Glauber dynamics of the Ising model with mixed couplings in a field on the sawtooth chain

Every site of the sawtooth chain (each base site has 2 base bonds and 2 slanted bonds; each tip site has 2 slanted bonds) has a spin + or −. A configuration's weight has a factor 4/5 per base bond with equal spins, 5/3 per slanted bond with equal spins and 3 per +. At rate 1 each site is redrawn given the rest. Bound the generator's least nonzero decay rate Δ, for all large periodic systems whose length is a multiple of 6 cells.

All bounds and ranges are rounded outwards (lower limits down, upper ones up). The percentage width comes from the printed bounds.

Dobrushin's bound. A one-site difference between two coupled copies heals at rate 1. It spreads to a neighbour no faster than its influence, the total variation by which it changes that neighbour's law. So Δ ≥ 1 − Σ influence. Throughout, outside neighbours are treated as independent, even if shared or adjacent, which only adds cases. A site's law, as one neighbour (the partner) changes, with one row for each value of its odds:
other neighbours | odds +:− without the partner | P(+) if the partner is +, − | influence (decimals rounded up)
base site, base bond (largest only):
base +, slanted ++ | 20:3 | 16/19, 25/28 | 27/532
base +, slanted +− | 12:5 | 48/73, 3/4 | 27/292
base +, slanted −− | 108:125 | 432/1057, 27/52 | 0.1106
base −, slanted +− | 15:4 | 3/4, 75/91 | 27/364
base −, slanted −− | 27:20 | 27/52, 27/43 | 243/2236
base site, slanted bond (largest only):
base ++, slanted + | 16:5 | 16/19, 48/73 | 256/1387
base ++, slanted − | 144:125 | 48/73, 432/1057 | 0.2489
base +−, slanted + | 5:1 | 25/28, 3/4 | 1/7
base +−, slanted − | 9:5 | 3/4, 27/52 | 3/13
base −−, slanted − | 45:16 | 75/91, 27/43 | 768/3913
tip site, slanted bond:
slanted + | 5:1 | 25/28, 3/4 | 1/7
slanted − | 9:5 | 3/4, 27/52 | 3/13
With the largest influences rounded up, weighting base and tip sites 6:5 multiplies each term by the neighbour's weight over the site's, and 1 − max(2·0.1106 + (5/3)·3/13, (12/5)·0.2489) gives Δ ≥ 0.394.

Pairs. Minus the generator is a sum H of projectors hₓ = 1 − (conditional average over site x), which commute unless adjacent, so H² ≥ H + Σ{h,h′} over bonds. Also {h,h′} ≥ −c(th + h′/t) for any t > 0, with c the two sites' maximal correlation given the rest. The largest distinct values:
bond | their odds without each other | joint weights | c²
base | 12:5, 108:125 | [[1296,1875], [675,625]] | 455625²/(3171·1300·1971·2500) = 0.01022
base | 108:125, 108:125 | [[11664,16875], [16875,15625]] | 0.01222
base | 108:125, 27:20 | [[11664,10800], [16875,10000]] | 0.01201
base | 27:20, 27:20 | [[729,675], [675,400]] | 164025²/(1404·1075·1404·1075) = 0.01181
slanted | 16:5, 9:5 | [[144,48], [27,25]] | 2304²/(192·52·171·73) = 0.04259
slanted | 144:125, 9:5 | [[1296,432], [675,625]] | 518400²/(1728·1300·1971·1057) = 0.05742
slanted | 9:5, 9:5 | [[81,27], [27,25]] | 1296²/(108·52·108·52) = 9/169
slanted | 45:16, 9:5 | [[2025,675], [432,400]] | 518400²/(2700·832·2457·1075) = 0.04529
So c ≤ 0.1106 on base bonds and 0.2397 on slanted bonds. Then weighting base and tip sites 5:4 multiplies each term by the neighbour's weight over the site's, and 1 − max(2·0.1106 + (8/5)·0.2397, (5/2)·0.2397) gives Δ ≥ 0.395.

The coefficient of h may depend on the other sites, which h leaves alone. An exact check shows {h,h′} + ah + a′h′ ≥ 0 with these a, listed by the site's odds without its partner, for partner +, −:
base site, base bond: 20:3 → 0.05, 0.1; 108:125 → 0.07, 0.15; 125:12 → 0.04, 0.08; 27:20 → 0.08, 0.16; 12:5 → 0.07, 0.16; 15:4 → 0.06, 0.14
base site, slanted bond: 16:5 → 0.19, 0.07; 144:125 → 0.25, 0.17; 5:1 → 0.17, 0.03; 9:5 → 0.22, 0.12; 125:16 → 0.16, −0.01; 45:16 → 0.21, 0.07
tip site, slanted bond: 5:1 → 0.23, 0.1; 9:5 → 0.36, 0.23
Over its bonds, a site's a add up, for example, to 2·0.05 + 2·0.19 = 0.48 amid base ++, slanted ++ (base); 2·0.07 + 0.07 + 0.25 = 0.46 amid base ++, slanted +− (base); 0.1 + 0.04 + 2·0.17 = 0.48 amid base +−, slanted ++ (base); 0.16 + 0.06 + 0.03 + 0.22 = 0.47 amid base +−, slanted +− (base); 2·0.23 = 0.46 amid slanted ++ (tip); 0.1 + 0.36 = 0.46 amid slanted +− (tip); 2·0.23 = 0.46 amid slanted −− (tip). The largest possible sum is 0.48, so Δ ≥ 0.52.

Clusters. A semidefinite program shares the products in H² among the bonds and the connected sets of k sites, so that each set's Σb{h,h′} + Σah is ≥ 0 for every boundary. Then Δ ≥ 1 − Σa, summed over the sets that contain a site.
k | shapes | boundary cases | Δ ≥ (each a constant) | Δ ≥ (each a depends on the neighbours) | unknowns in the latter | seconds
2 | 2 | 33 | 0.397 | 0.544 | 28 | 0.02
3 | 4 | 163 | 0.675 | 0.7191 | 122 | 0.2
4 | 5 | 448 | 0.702 | 0.7204 | 230 | 4
Without the positive products of non-neighbours, k = 4 gives 0.7187.

Upper bound. Δ ≤ ⟨H²⟩/⟨H⟩ for any test function. Take Σεₓuₓ, with u = 1, −1 on +, − and ε of one sign, of size 3:4 on base and tip sites. With dₓ = hₓuₓ, the ratio is 1 + 2Σ_bonds Re(ε*ε′)⟨dd′⟩/Σ_sites |ε|²⟨d²⟩. Each average lies between its extremes over all boundary conditions of a surrounding patch:
patch | ⟨d²⟩ base | ⟨d²⟩ tip | ⟨dd′⟩ base | ⟨dd′⟩ slanted | Δ ≤
7 sites (0.02 s) | 0.573 to 0.598 | 0.517 to 0.524 | 0.0354 to 0.0384 | −0.0943 to −0.0903 | 0.736
10 sites (0.03 s) | 0.589 to 0.592 | 0.519 to 0.523 | 0.0364 to 0.0378 | −0.0933 to −0.0928 | 0.7245
14 sites (0.05 s) | 0.58986 to 0.58993 | 0.522 to 0.5222 | 0.03743 to 0.03749 | −0.09312 to −0.0931 | 0.7224
20 sites (0.8 s) | 0.589911 to 0.589913 | 0.522106 to 0.522107 | 0.037446 to 0.037447 | −0.093107 to −0.093106 | 0.7223
Per cell, the last is 1 + (18·0.037447 − 48·0.093106)/(9·0.589913 + 16·0.522107). So 0.7204 ≤ Δ ≤ 0.7223, a width of 0.26% of the upper bound.